Do 4fφ and 5gπ cross in LiHe⁴⁺?

An electron in ℝ³ has H = −½Δ − 3/r_A − 2/r_B in atomic units, with A and B fixed R apart. In ξ = (r_A+r_B)/R and η = (r_B−r_A)/R, the level 4fφ has axial angular momentum m = 3, no node in ξ and no node in η, and 5gπ has m = 1, no node in ξ and 3 nodes in η (the names are those of the united atom). Are their energies E(R) ever equal?

Bounds are rounded outwards (lower ones down, upper ones up). The column "apart by at least" and the percentage come from the printed bounds.

4fφ starts from charge 5's 4f as −25/32 + 0.01860R². At large R, 4fφ becomes A's n = 4 parabolic state with n₁ = 0, n₂ = 0, at −9/32. There it is about −9/32 − 2/R.
5gπ starts from charge 5's 5g as −1/2 − 0.002944R². 2pπ, 3dπ, 4fπ and 5gπ never cross, so at large R they end at −9/8 (n = 2 on A), −1/2 (n = 2 on B), −1/2 (n = 3 on A) and −9/32 (n = 4 on A), 5gπ with parabolic numbers n₁ = 0, n₂ = 2. There it is about −9/32 − 2/R − 8/R².
These series put 4fφ lower at small R and 5gπ lower at large R.

With E = −2p²/R², 2r_Ar_B(H−E) is the sum of X = −∂(ξ²−1)∂ + m²/(ξ²−1) + p²(ξ²−1) − 5Rξ on ξ > 1 and Y = −∂(1−η²)∂ + m²/(1−η²) + p²(1−η²) − Rη on |η| < 1. 4fφ pairs X's lowest eigenvalue α with Y's lowest β, and 5gπ the lowest with the fourth. As α + β grows with p and vanishes at the level, a level is above a trial energy exactly when its α + β > 0 there. On Laguerre and Legendre series, X and Y are diagonal plus a sum of squares. Dropping the squares beyond a cut gives exact floors under α and β, and zeroing the coefficients beyond it gives ceilings.
At R = 4 and p = 2.2, 4fφ has α ≤ −17.2 and β ≤ 16.1, so α + β ≤ −1.1; 5gπ has α ≥ −21 and β ≥ 22, so α + β ≥ 1. So 4fφ < −2(2.2/4)² < 5gπ.
At R = 7 and p = 3.7, 4fφ has α ≥ −21 and β ≥ 22, so α + β ≥ 1; 5gπ has α ≤ −29 and β ≤ 28, so α + β ≤ −1. So 5gπ < −2(3.7/7)² < 4fφ.
Hence they cross between 4 and 7. At 7, cuts at N Laguerre and L Legendre terms give:
N | L | 5gπ | 4fφ | apart by at least | time
2 | 5 | [−0.712, −0.580] | [−0.536, −0.532] | 0.044 | 10 ms
2 | 7 | [−0.618, −0.598] | [−0.535, −0.532] | 0.063 | 10 ms
3 | 9 | [−0.6010, −0.6007] | [−0.5330, −0.5329] | 0.0677 | 10 ms

Bisecting [4, 7], with cuts that enclose each level to 1/30 of their difference before rounding:
R | 4fφ | 5gπ | lower | N, L (each the larger of the two levels')
5 | [−0.597, −0.596] | [−0.575, −0.574] | 4fφ | 3, 8
6 | [−0.563, −0.562] | [−0.593, −0.592] | 5gπ | 3, 8
5.5 | [−0.5790, −0.5788] | [−0.5847, −0.5845] | 5gπ | 4, 8
5.2 | [−0.590, −0.589] | [−0.579, −0.578] | 4fφ | 4, 8
5.4 | [−0.58235, −0.58234] | [−0.58272, −0.58270] | 5gπ | 4, 9
5.3 | [−0.5859, −0.5858] | [−0.5809, −0.5807] | 4fφ | 4, 8
5.35 | [−0.5842, −0.5840] | [−0.5818, −0.5817] | 4fφ | 4, 8
5.38 | [−0.58305, −0.58303] | [−0.58234, −0.58232] | 4fφ | 4, 9
5.39 | [−0.58270, −0.58268] | [−0.58253, −0.58251] | 4fφ | 4, 9
A crossing lies in [5.39, 5.4], a range of 0.19%. The product RE falls as R grows, by the virial theorem, so the energy there is between 5.4×(−0.58235)/5.39 ≥ −0.5835 and 5.39×(−0.58269)/5.4 ≤ −0.5816, using long cuts for 4fφ's floor at 5.4 and its ceiling at 5.39.

There, uncertified, 4fφ has kinetic energy 0.395, ⟨ξ⟩ = 1.92 and ⟨η⟩ = 0.20 in its eigenfunctions of X and Y, and 5gπ has 0.685, 1.64 and −0.06, so the slopes differ by 0.290/5.39 ≈ 0.054.

Since RE falls, on a stretch [x, y] the difference 4fφ − 5gπ is at least (y × 4fφ's floor at y − x × 5gπ's ceiling at x)/y:
on [11.2, 15], (11.2×0.551 − 15×0.41)/15 ≥ 0.00141;
on [9.6, 11.2], (9.6×0.58 − 11.2×0.45)/11.2 ≥ 0.0471;
on [7.7, 9.6], (7.7×0.6 − 9.6×0.48)/9.6 ≥ 0.00125;
on [7, 7.7], (7×0.6 − 7.7×0.515)/7.7 ≥ 0.0304.
That excludes a crossing from 7 to 15.